Density-matrix bounds for LiBH₂ as the orbital space grows

The model geometry is planar C2v, with these bond lengths in Å: Li–B 2.19; each B–H 1.23. Angle: H1–B–H2 109°. H(M) is the Coulomb Hamiltonian of 6 electrons in the 3 highest filled orbitals of restricted Hartree–Fock/cc-pVDZ and the first M − 3 of their MP2 natural virtual orbitals, with 2 inner orbitals (2 a₁) kept full. This finite model is defined by its integrals in double precision, and its lower bounds say nothing about the continuum.

Orbitals (C2v labels; main atomic weights; outer means beyond the valence shells):
1 (a₁): σ(B–H); B 2s 47%, H 1s 46%
2 (b₂): σ(B–H); H 1s 51%, B 2p 48%
3 (a₁): σ(Li–B); B 2p 60%, Li 2s 19%
4 (a₁): σ*(Li–B); Li 2s 47%, B 2p 15%, non-valence 23%
5 (b₂): σ*(B–H); B 2p 49%, H 1s 46%
6 (b₁): B 2pπ
7 (a₁): σ*(B–H); H 1s 45%, B 2s 31%
8 (b₂), 9 (a₁), 10 (b₁): outer
11 (a₂): outer B d
12 (a₁): outer H s
13 (b₂): outer
14 (b₂): outer H p
15 (a₁): outer

E(M) is its lowest singlet eigenvalue, in millihartree (mEh) from the Hartree–Fock determinant Φ, at −33.2136 hartree. How tight are the lower bounds at M = 4, 5, 7, 8, 10, 13 and 15, and does a bound for one space hold in the next?

Energy bounds are rounded outwards (lower ones down, upper ones up), and the tabulated MP2, CCSD and CCSD(T) energies towards E. The gaps and percentages that follow come from the printed numbers, and are rounded up where marked ≤.

⟨H⟩ is linear in the one- and two-electron density matrices (the moments), so its minimum under conditions that every state obeys is a lower bound, here certified in interval arithmetic. The minimizing moments are called the optimum. With annihilators a, occupations n = a†a and their total N, ⟨B†B⟩ ≥ 0 for any linear combination B of monomials aa (D), a†a† (Q) or a†a (G). For aaa (T1) or a†aa (T2), the three-electron terms cancel in ⟨B†B + BB†⟩ ≥ 0. The moments are spin-invariant, and obey the sum rules ⟨X(N − 6)⟩ = ⟨XS_z⟩ = 0 for X = 1 or a†a.

The MP2 occupations of orbitals 4 to 15 are 0.018, 0.015, 0.014, 0.011, 0.0087, 0.0069, 0.0051, 0.0042, 0.0038, 0.0021, 0.0016, 0.0012. Full CI gives the trial states Ψ, which are numerically exact.
M | determinants | totally symmetric singlet functions | distinct moments | E ≤
4 | C(4,3)² = 16 | 7 | 53 | −12.3740
5 | C(5,3)² = 100 | 28 | 106 | −23.8848
7 | C(7,3)² = 1,225 | 152 | 245 | −53.6934
8 | C(8,3)² = 3,136 | 358 | 403 | −63.912
10 | C(10,3)² = 14,400 | 1,338 | 821 | −80.355
13 | C(13,3)² = 81,796 | 6,746 | 2,102 | −103.88
15 | C(15,3)² = 207,025 | 16,683 | 3,795 | −111.43

Lower bounds, each with its gap over the correlation energy −E(M) and its seconds (– was not run):
M | DQ | DQG | DQG+T1 | DQG+T1+T2
4 | −12.3741 (≤ 0.00081%, 0.01) | −12.3741 (≤ 0.00081%, 0.02) | −12.3741 (≤ 0.00081%, 0.03) | −12.3741 (≤ 0.00081%, 0.05)
5 | −51.5 (116%, 0.02) | −25.151 (5.3%, 0.04) | −23.9950 (0.46%, 0.05) | −23.8857 (0.0038%, 0.2)
7 | −153.0 (185%, 0.06) | −64.10 (19%, 0.1) | −56.19 (4.6%, 0.2) | −53.8203 (0.24%, 1.1)
8 | −239.8 (275%, 0.07) | −76.23 (19%, 0.2) | −69.34 (8.5%, 0.3) | −64.149 (0.37%, 2.1)
10 | −376 (368%, 0.5) | −96.96 (21%, 0.8) | −92.34 (15%, 1.6) | −80.808 (0.56%, 13)
13 | −460 (343%, 4.1) | −120.61 (16%, 5.9) | −117.93 (14%, 11) | –
15 | −480 (331%, 34) | −127.10 (14%, 31) | – | –
At M = 4 there are only two holes, for which Q is exact.

At M = 5 (moments are uncertified), the DQG optimum violates T1, for example on orbitals 2 [σ(B–H)], 3 [σ(Li–B)], 4 [σ*(Li–B)] and 5 [σ*(B–H)]. Take B₁ = a₅↑a₄↓a₄↑, B₂ = a₅↑a₃↓a₃↑ and B₃ = a₅↑a₂↓a₂↑ (braces are anticommutators).
rounded mean of | Ψ | DQG
{B₁†, B₁} = n₄↑n₄↓n₅↑ + (1−n₄↑)(1−n₄↓)(1−n₅↑) = 1 − n₄↑ − n₄↓ − n₅↑ + n₄↑n₄↓ + n₄↑n₅↑ + n₄↓n₅↑ | 0.9766 | 0.9794
{B₂†, B₂} = n₃↑n₃↓n₅↑ + (1−n₃↑)(1−n₃↓)(1−n₅↑) | 0.0173 | 0.0169
{B₃†, B₃} = n₂↑n₂↓n₅↑ + (1−n₂↑)(1−n₂↓)(1−n₅↑) | 0.0026 | 0.0005
{B₁†, B₂} = [n₅↑ + (1−n₅↑)]a†₄↑a†₄↓a₃↓a₃↑ = a†₄↑a†₄↓a₃↓a₃↑ | −0.1130 | −0.1148
{B₁†, B₃} = [n₅↑ + (1−n₅↑)]a†₄↑a†₄↓a₂↓a₂↑ = a†₄↑a†₄↓a₂↓a₂↑ | −0.0039 | 0.0241
{B₂†, B₃} = [n₅↑ + (1−n₅↑)]a†₃↑a†₃↓a₂↓a₂↑ = a†₃↑a†₃↓a₂↓a₂↑ | 0.0031 | 0.0002
For B = B₁ + 5B₂ − 8B₃, the last column gives ⟨B†B + BB†⟩ = 0.9794 + 25×0.0169 + 64×0.0005 − 10×0.1148 − 16×0.0241 − 80×0.0002 = −0.1157, against 0.2599 in Ψ. Alone, this 3×3 block gives E ≥ −24.888, closing 21% of the gap.

At M = 5, the DQG optimum violates T2, for example on orbitals 2 [σ(B–H)], 4 [σ*(Li–B)] and 5 [σ*(B–H)]. Take B₁ = a†₂↓a₅↑a₄↑, B₂ = a†₅↓a₄↑a₂↑ and B₃ = a†₄↓a₅↑a₂↑.
rounded mean of | Ψ | DQG
{B₁†, B₁} = (1−n₂↓)n₄↑n₅↑ + n₂↓(1−n₄↑)(1−n₅↑) = n₂↓ − n₂↓n₄↑ − n₂↓n₅↑ + n₄↑n₅↑ | 0.9765 | 0.9787
{B₂†, B₂} = n₂↑n₄↑(1−n₅↓) + (1−n₂↑)(1−n₄↑)n₅↓ | 0.0178 | 0.0175
{B₃†, B₃} = n₂↑(1−n₄↓)n₅↑ + (1−n₂↑)n₄↓(1−n₅↑) | 0.0026 | 0.0005
{B₁†, B₂} = [n₄↑ + (1−n₄↑)]a†₅↑a†₅↓a₂↓a₂↑ = a†₅↑a†₅↓a₂↓a₂↑ | −0.0597 | −0.0640
{B₁†, B₃} = −[n₅↑ + (1−n₅↑)]a†₄↑a†₄↓a₂↓a₂↑ = −a†₄↑a†₄↓a₂↓a₂↑ | 0.0039 | −0.0241
{B₂†, B₃} = −[n₂↑ + (1−n₂↑)]a†₄↑a†₄↓a₅↓a₅↑ = −a†₄↑a†₄↓a₅↓a₅↑ | −0.0058 | −0.0045
For B = B₁ + 5B₂ + 12B₃, the last column gives ⟨B†B + BB†⟩ = 0.9787 + 25×0.0175 + 144×0.0005 − 10×0.0640 − 24×0.0241 − 120×0.0045 = −0.2702, against 0.5965 in Ψ. Alone, this 3×3 block gives E ≥ −24.917, closing 18% of the gap.

At M = 7, the DQG optimum violates T1, for example on orbitals 2 [σ(B–H)], 5 [σ*(B–H)], 6 [B 2pπ] and 7 [σ*(B–H)]. Take B₁ = a₆↓a₆↑a₂↑, B₂ = a₇↓a₇↑a₂↑ and B₃ = a₅↓a₅↑a₂↑.
rounded mean of | Ψ | DQG
{B₁†, B₁} = n₂↑n₆↑n₆↓ + (1−n₂↑)(1−n₆↑)(1−n₆↓) = 1 − n₂↑ − n₆↑ − n₆↓ + n₂↑n₆↑ + n₂↑n₆↓ + n₆↑n₆↓ | 0.0313 | 0.0324
{B₂†, B₂} = n₂↑n₇↑n₇↓ + (1−n₂↑)(1−n₇↑)(1−n₇↓) | 0.0091 | 0.0067
{B₃†, B₃} = n₂↑n₅↑n₅↓ + (1−n₂↑)(1−n₅↑)(1−n₅↓) | 0.0044 | 0.0038
{B₁†, B₂} = [n₂↑ + (1−n₂↑)]a†₆↑a†₆↓a₇↓a₇↑ = a†₆↑a†₆↓a₇↓a₇↑ | 0.0009 | −0.0009
{B₁†, B₃} = [n₂↑ + (1−n₂↑)]a†₆↑a†₆↓a₅↓a₅↑ = a†₆↑a†₆↓a₅↓a₅↑ | 0.0067 | 0.0124
{B₂†, B₃} = [n₂↑ + (1−n₂↑)]a†₇↑a†₇↓a₅↓a₅↑ = a†₇↑a†₇↓a₅↓a₅↑ | 0.0043 | 0.0048
For B = B₁ + B₂ − 2B₃, the last column gives ⟨B†B + BB†⟩ = 0.0324 + 0.0067 + 4×0.0038 − 2×0.0009 − 4×0.0124 − 4×0.0048 = −0.0163, against 0.0158 in Ψ. Alone, this 3×3 block gives E ≥ −63.77, closing 3.2% of the gap.

At M = 7, the DQG optimum violates T2, for example on orbitals 2 [σ(B–H)], 5 [σ*(B–H)] and 6 [B 2pπ]. Take B₁ = a†₅↓a₆↓a₂↑ and B₂ = a†₆↑a₅↑a₂↑.
rounded mean of | Ψ | DQG
{B₁†, B₁} = n₂↑(1−n₅↓)n₆↓ + (1−n₂↑)n₅↓(1−n₆↓) = n₅↓ − n₂↑n₅↓ + n₂↑n₆↓ − n₅↓n₆↓ | 0.027 | 0.027
{B₂†, B₂} = n₂↑n₅↑(1−n₆↑) + (1−n₂↑)(1−n₅↑)n₆↑ | 0.004 | 0.001
{B₁†, B₂} = [n₂↑ + (1−n₂↑)]a†₆↑a†₆↓a₅↓a₅↑ = a†₆↑a†₆↓a₅↓a₅↑ | 0.007 | 0.012
In the last column the cross term's size exceeds the Cauchy–Schwarz limit √(0.027×0.001) = 0.005. For B = B₁ − 2B₂, ⟨B†B + BB†⟩ = 0.027 + 4×0.001 − 4×0.012 = −0.017, against 0.015 in Ψ. Alone, this 2×2 block gives E ≥ −63.86, closing 2.3% of the gap.

The best bounds enclose the fall in E at each step. The last two columns name the first trial state that lies below the smaller space's lower bound.
step | at least | at most | undercuts DQG | undercuts DQ
4 → 5 | −12.3741 − (−23.8848) = 11.5107 | −12.3740 − (−23.8857) = 11.5117 | M = 5 | M = 5
5 → 7 | −23.8857 − (−53.6934) = 29.8077 | −23.8848 − (−53.8203) = 29.9355 | M = 7 | M = 7
7 → 8 | −53.8203 − (−63.912) = 10.0917 | −53.6934 − (−64.149) = 10.4556 | M = 10 | none here
8 → 10 | −64.149 − (−80.355) = 16.206 | −63.912 − (−80.808) = 16.896 | M = 10 | none here
10 → 13 | −80.808 − (−103.88) = 23.072 | −80.355 − (−117.93) = 37.575 | M = 13 | none here
13 → 15 | −117.93 − (−111.43) = −6.5, but 0 since the spaces are nested | −103.88 − (−127.10) = 23.22 | none here | none here
So a bound does not carry over: the best one for M = 4, 5, 7, 8 or 10 is provably false in the next space.

Floating-point approximations, and the side of E(M) on which the bounds put them:
M | MP2 | CCSD | CCSD(T)
4 | −7.4 above | −12.3740 undecided | −12.3740 undecided
5 | −16.5 above | −23.815 above | −23.858 above
7 | −35.6 above | −53.46 above | −53.581 above
8 | −44.9 above | −63.54 above | −63.739 above
10 | −59.7 above | −79.69 above | −80.09 above
13 | −78.2 above | −102.80 above | −103.54 above
15 | −84.3 above | −110.07 above | −111.06 above
With all 33 virtual orbitals, MP2 gives −96.3.